CO¹³⁺ at a bond length of 0.4, 4pπ state: a lower bound for an excited state, by cutting at its nodes

An electron moves around two fixed nuclei on the z axis: A, of charge 8, at z = −0.2, and B, of charge 6, at z = 0.2. Its distances are a from A and b from B. In atomic units, without the constant Coulomb energy between A and B,
  H = −∇²/2 + V, with V = −8/a − 6/b.
Use the prolate spheroidal coordinates λ = 5(a + b)/2 and μ = 5(a − b)/2, and let p = λ² − μ², so that λ ≥ 1, −1 ≤ μ ≤ 1 and V = 10μ/p − 70λ/p. The eigenfunctions with angular momentum 1 about the axis can be taken to be (x + iy) times a function of λ times a function of μ. E is the energy of the one with two nodes in λ and no nodes in μ, named here by its united-atom limit. Numerically, E ≈ −5.46403 (computed). The task is to prove E ≥ −5.47 without a basis set.

With the factor x + iy taken out, 0.08p(H + 5.47) acts as the sum of
  L = −(λ² − 1)∂²/∂λ² − 4λ∂/∂λ + 0.4376λ² − 5.6λ and
  M = −(1 − μ²)∂²/∂μ² + 4μ∂/∂μ + 0.8μ − 0.4376μ².
Let F be L's eigenvalue with two nodes, and G be M's with no nodes. If −5.47 is replaced by a higher energy, F + G falls, because p > 0, and it vanishes at E. So the claim is that F + G ≥ 0. Numerically F ≈ 0.1347 and G ≈ −0.1217, so the two lower bounds can afford to lose 0.0130 between them.

To bound an eigenvalue with n nodes, cut the range at any n points. Vanishing there is n conditions, so by the min–max principle the eigenvalue is at least the lowest of the pieces' own lowest eigenvalues, for functions that vanish at the cuts. Nothing is lost if the cuts are at the true nodes. By Barta's inequality, a piece's lowest eigenvalue is at least the infimum of w = Lφ/φ, or Mφ/φ, for any smooth φ that is positive inside it. Take φ to be exp(−S) times a factor that vanishes at the cuts, with separate coefficients in S on each piece. Each round works on one variable, and first tries moving its cuts, if any are free to move. If there are none, or that wins back too little of the loss, it adds a term instead. The terms to try are drawn at random from a short list, with some constants sized from the computed mean of λ on its outermost piece. They are judged by the total over the pieces, since moving the cuts can share out a gain. Optimized values are only computed. The losses come from the printed numbers, as does the final percentage, which is rounded up.

A hydrogen-like 4p orbital with this energy has its radial nodes at r ≈ 0.4178 and 1.094. At that distance from the axis in the midplane, λ = √(1 + 25r²), so first cut at λ = 2.3 and 5.6. With only λ in S, some piece has no bound (computed), so include ln(λ) too.
On 1 ≤ λ ≤ 2.3, with φ = (2.3 − λ) exp(−αλ − β ln(λ)),
  w = −β(λ² − 1)/λ² + 4β + (4α − 5.6)λ + 0.4376λ² − 2β(λ² − 1)/(λ(2.3 − λ)) − 2α(λ² − 1)/(2.3 − λ) + 4λ/(2.3 − λ) − (β/λ + α)²(λ² − 1).
The best choice is α ≈ 1.055 and β ≈ −0.0958, for which inf w ≈ 1.75.
On 2.3 ≤ λ ≤ 5.6, with φ = (5.6 − λ)(λ − 2.3) exp(−αλ − β ln(λ)),
  w = −β(λ² − 1)/λ² + 4β + (4α − 5.6)λ + 0.4376λ² + 2β(7.9 − 2λ)(λ² − 1)/(λ(5.6 − λ)(λ − 2.3)) − (2 + 31.6λ − 10λ²)/((5.6 − λ)(λ − 2.3)) + 2α(7.9 − 2λ)(λ² − 1)/((5.6 − λ)(λ − 2.3)) − (β/λ + α)²(λ² − 1).
The best choice is α ≈ 0.548 and β ≈ 0.509, for which inf w ≈ −1.04.
On λ ≥ 5.6, with φ = (λ − 5.6) exp(−αλ − β ln(λ)),
  w = −β(λ² − 1)/λ² + 4β + (4α − 5.6)λ + 0.4376λ² + 2β(λ² − 1)/(λ(λ − 5.6)) + 2α(λ² − 1)/(λ − 5.6) − 4λ/(λ − 5.6) − (β/λ + α)²(λ² − 1).
The best choice is α ≈ 0.661 and β ≈ −1.41, for which inf w ≈ −2.62.

μ needs no cut.
On −1 ≤ μ ≤ 1, with φ = exp(−αμ),
  w = −α²(1 − μ²) + (0.8 − 4α)μ − 0.4376μ².
The best choice is α ≈ 0.200, for which inf w ≈ −0.44.

Round 1. The bounds lose 2.8 on F and 0.32 on G, so work on F. The lowest piece is λ ≥ 5.6. A piece's level rises as it shrinks, so adjust the cuts numerically, towards equal bounds. Rounded, the new cuts are at λ = 2.68 and 6.18, and inf w on the pieces is −0.049, 0.002 and −0.023.

Round 2. The bounds lose 0.18 on F and 0.32 on G, so work on G. The best S is about 0.2μ, for which w is −0.36, −0.14, −0.04, −0.10 and −0.29 at μ = −0.9, −0.5, 0, 0.4 and 0.8. Try another term in S:
  term | inf w
  μ³ | −0.4376
  μ² | −0.1269
  ln(2 − μ) | −0.1542
  ln(2 + μ) | −0.1735
  ln(1 + μ²) | −0.1733
Keep μ², so that S = αμ + βμ².

Round 3. The bounds lose 0.18 on F and 0.0052 on G, so work on F. An attempt to move the cuts gains little. The piece whose bound is furthest below its own computed level is λ ≥ 6.18, where the best S is about 0.6615λ − 1.61 ln(λ), for which w is 19.99, 0.56, 0.20, 3.15 and 10.03 at λ = 6.4, 7.9, 10.7, 17.8 and 31.9. Try another term in S:
  term | inf w on each piece
  λ² | 0.007, 0.004, −0.023
  ln(1 + λ) | 0.0006, 0.005, 0.538
  ln(10 + λ) | 0.006, 0.004, 0.514
  1/(1 + λ) | −0.013, 0.004, 0.531
  1/(10 + λ) | 0.005, 0.004, 0.181
On the unbounded piece, λ² or λ³ would send w to −∞, so neither is ever used there, and the last entry in such a row is just the old bound.
Keep ln(1 + λ), which has the highest total, so that S = αλ + β ln(λ) + γ ln(1 + λ).

Round 4. The bounds lose 0.13 on F and 0.0052 on G, so work on F. The lowest piece is 1 ≤ λ ≤ 2.68. A piece's level rises as it shrinks, so adjust the cuts numerically, towards equal bounds. Rounded, the new cuts are at λ = 2.649 and 6.101, and inf w on the pieces is 0.1238, 0.1229 and 0.1225.

Round 5. The bounds lose 0.012 on F and 0.0052 on G, so work on F. An attempt to move the cuts gains little. The piece whose bound is furthest below its own computed level is λ ≥ 6.101, where the best S is about 0.631067λ − 9.73 ln(λ) + 9.3 ln(1 + λ), for which w is 2.459, 0.123, 0.130, 0.848 and 11.523 at λ = 6.3, 7.8, 10.6, 17.8 and 31.8. Try another term in S:
  term | inf w on each piece
  1/(10 + λ) | 0.1305, 0.1235, 0.1237
  λ³ | 0.1318, 0.1234, 0.1225
  ln(10 + λ) | 0.1307, 0.1235, 0.1323
  λ² | 0.1311, 0.1235, 0.1225
Keep ln(10 + λ), which has the highest total, so that S = αλ + β ln(λ) + γ ln(1 + λ) + δ ln(10 + λ).

Round 6. The bounds lose 0.011 on F and 0.0052 on G, so work on F. The lowest piece is 2.649 ≤ λ ≤ 6.101. A piece's level rises as it shrinks, so adjust the cuts numerically, towards equal bounds. Rounded, the new cuts are at λ = 2.6493 and 6.1005, and inf w on the pieces is 0.1295, 0.1296 and 0.1297.

The bounds are now about 0.1295 and −0.1269, whose sum is safely positive. So it is enough to prove F ≥ 0.128 and G ≥ −0.128. On each piece, try subsets of the terms, and keep the fewest that leave room for rounding. Round their coefficients one at a time, optimizing the rest again. With these rounded coefficients, each piece's inequality is one for a polynomial on an interval, and is proved by Bernstein subdivision:
  1 ≤ λ ≤ 2.6493: φ = (2.6493 − λ) exp(−S) with S = 2.2987λ − 0.164 ln(λ) + 0.8 ln(1 + λ) − 20 ln(10 + λ) gives w ≥ 0.128
  2.6493 ≤ λ ≤ 6.1005: φ = (6.1005 − λ)(λ − 2.6493) exp(−S) with S = 0.6556λ − 0.294 ln(1 + λ) + 0.2 ln(10 + λ) gives w ≥ 0.128
  λ ≥ 6.1005: φ = (λ − 6.1005) exp(−S) with S = 0.6612λ − 12.55 ln(λ) + 13.5 ln(1 + λ) − 2.6 ln(10 + λ) gives w ≥ 0.128
  −1 ≤ μ ≤ 1: φ = exp(−S) with S = 0.204μ − 0.041μ² gives w ≥ −0.128
Hence F + G ≥ 0, and E ≥ −5.47, which is within 0.11% of the computed E.